Uncertainty principles compared for a Coulomb potential with a 1/r³ core in five dimensions

(a) A particle in five dimensions has H = −∇² + V with V = 1/(2r³) − 8/r (ħ²/2m = 1). E₀ is its lowest energy. Find which inequalities for the kinetic energy T bound E₀, and how well.
(b) As in (a), with V = 4/r³ − 8/r.
(c) As in (a), with V = 9/r³ − 8/r.

Bounds are rounded outwards (lower ones down, upper ones up). Gaps and percentages come from the rounded numbers as printed.

(a) The ground state has no node, so work among radial states. Here ∇²ψ = ψ″ + 4ψ′/r, with weight r⁴.

The radial field r^q has divergence (q + 4)r^(q − 1), so Cauchy–Schwarz gives 4T⟨r^(2q)⟩ ≥ (q + 4)²⟨r^(q − 1)⟩². The power means ⟨r^k⟩^(1/k) grow with k.

Hardy, q = −1. T ≥ (9/4)⟨1/r²⟩, so H ≥ U = −8/r + 9/(4r²) + 1/(2r³), and
  r³(U + 221/40) = 221r³/40 − 8r² + 9r/4 + 1/2 = (r − 4/5)²(221r/40 + 6551/8800) + (841/8800)(r − 72/145)² ≥ 0
gives E₀ ≥ −221/40 = −5.525.

Coulomb, q = 0. With s = 1/⟨1/r⟩, T ≥ 4/s², while ⟨1/r⟩ = 1/s and ⟨1/r³⟩ ≥ 1/s³. So ⟨H⟩ ≥ F = −8/s + 4/s² + 1/(2s³), and
  s³(F + 91/25) = 91s³/25 − 8s² + 4s + 1/2 = (91/25)s(s − 7/6)² + (37/75)(s − 1)² + 29s/900 + 1/150 ≥ 0
gives E₀ ≥ −91/25 = −3.64.

Heisenberg, q = 1. With s = √⟨r²⟩, T ≥ 25/(4s²). But ⟨1/r⟩ ≥ 1/s points the wrong way for −8/r, so the minimum of −8/s + 25/(4s²) + 1/(2s³), about −2.442, is not shown to be a bound. Numerically it lies above E₀.

Upper bound. The mean energy of any trial state is at least E₀. Take ψ = φ = r^(2/3) e^(−2r), so that ψ′/φ = 2/(3r) − 2. Averaging over the normalized φ², ⟨rⁿ⁺¹⟩/⟨rⁿ⟩ = (3n + 19)/12, so ⟨1/r³⟩ = 54/65, ⟨1/r²⟩ = 9/13 and ⟨1/r⟩ = 3/4. Then
  kinetic = ⟨4 − 8/(3r) + 4/(9r²)⟩ = 4 − 2 + 4/13 = 30/13
  potential = ⟨−8/r + 1/(2r³)⟩ = −6 + 27/65 = −363/65
and E₀ ≤ 30/13 − 363/65 = −213/65 < −3.2769.

So −3.6400 ≤ E₀ ≤ −3.2769, a gap of 11% of the binding energy. Numerically (uncertified) E₀ ≈ −3.28247. On the same scale the lower bounds −5.5250 and −3.6400 miss it by 68% and 11%, and the upper by 0.17%.

(b) Hardy, q = −1. T ≥ (9/4)⟨1/r²⟩, so H ≥ U = −8/r + 9/(4r²) + 4/r³, and
  r³(U + 19/6) = 19r³/6 − 8r² + 9r/4 + 4 = (19/6)r(r − 3/2)² + (3/2)(r − 13/8)² + 5/128 ≥ 0
gives E₀ ≥ −19/6 > −3.167.

Coulomb, q = 0. With s = 1/⟨1/r⟩, T ≥ 4/s², while ⟨1/r⟩ = 1/s and ⟨1/r³⟩ ≥ 1/s³. So ⟨H⟩ ≥ F = −8/s + 4/s² + 4/s³, and
  s³(F + 38/15) = 38s³/15 − 8s² + 4s + 4 = (s − 9/5)²(38s/15 + 831/850) + (121/850)(s − 133/55)² ≥ 0
gives E₀ ≥ −38/15 > −2.534.

Heisenberg, q = 1. With s = √⟨r²⟩, T ≥ 25/(4s²). But ⟨1/r⟩ ≥ 1/s points the wrong way for −8/r, so the minimum of −8/s + 25/(4s²) + 4/s³, about −1.970, is not shown to be a bound. Numerically it lies above E₀.

Upper bound. Take ψ = φ = r^(5/3) e^(−5r/3), so that ψ′/φ = 5/(3r) − 5/3. Averaging over the normalized φ², ⟨rⁿ⁺¹⟩/⟨rⁿ⟩ = (3n + 25)/10, so ⟨1/r³⟩ = 125/836, ⟨1/r²⟩ = 50/209 and ⟨1/r⟩ = 5/11. Then
  kinetic = ⟨25/9 − 50/(9r) + 25/(9r²)⟩ = 25/9 − 250/99 + 1250/1881 = 575/627
  potential = ⟨−8/r + 4/r³⟩ = −40/11 + 125/209 = −635/209
and E₀ ≤ 575/627 − 635/209 = −70/33 < −2.121.

So −2.534 ≤ E₀ ≤ −2.121, a gap of 19% of the binding energy. Numerically (uncertified) E₀ ≈ −2.1241. On the same scale the lower bounds −3.167 and −2.534 miss it by 49% and 19%, and the upper by 0.15%.

(c) Hardy, q = −1. T ≥ (9/4)⟨1/r²⟩, so H ≥ U = −8/r + 9/(4r²) + 9/r³, and
  r³(U + 7/3) = 7r³/3 − 8r² + 9r/4 + 9 = (r − 13/6)²(7r/3 + 10/9) + (r − 35/18)² + 1/324 ≥ 0
gives E₀ ≥ −7/3 > −2.334.

Coulomb, q = 0. With s = 1/⟨1/r⟩, T ≥ 4/s², while ⟨1/r⟩ = 1/s and ⟨1/r³⟩ ≥ 1/s³. So ⟨H⟩ ≥ F = −8/s + 4/s² + 9/s³, and
  s³(F + 2) = 2s³ − 8s² + 4s + 9 = (s − 7/3)²(2s + 1/3) + (s − 8/3)² + 2/27 ≥ 0
gives E₀ ≥ −2.

Heisenberg, q = 1. With s = √⟨r²⟩, T ≥ 25/(4s²). But ⟨1/r⟩ ≥ 1/s points the wrong way for −8/r, so the minimum of −8/s + 25/(4s²) + 9/s³, about −1.650, is not shown to be a bound. Numerically it lies above E₀.

Upper bound. Take ψ = φ = r^(5/2) e^(−3r/2), so that ψ′/φ = 5/(2r) − 3/2. Averaging over the normalized φ², ⟨rⁿ⁺¹⟩/⟨rⁿ⟩ = (n + 10)/3, so ⟨1/r³⟩ = 3/56, ⟨1/r²⟩ = 1/8 and ⟨1/r⟩ = 1/3. Then
  kinetic = ⟨9/4 − 15/(2r) + 25/(4r²)⟩ = 9/4 − 5/2 + 25/32 = 17/32
  potential = ⟨−8/r + 9/r³⟩ = −8/3 + 27/56 = −367/168
and E₀ ≤ 17/32 − 367/168 = −1111/672 < −1.653.

So −2.000 ≤ E₀ ≤ −1.653, a gap of 28% of the zero-point energy (1.25). Numerically (uncertified) E₀ ≈ −1.6581. On the same scale the lower bounds −2.334 and −2.000 miss it by 54% and 27%, and the upper by 0.41%.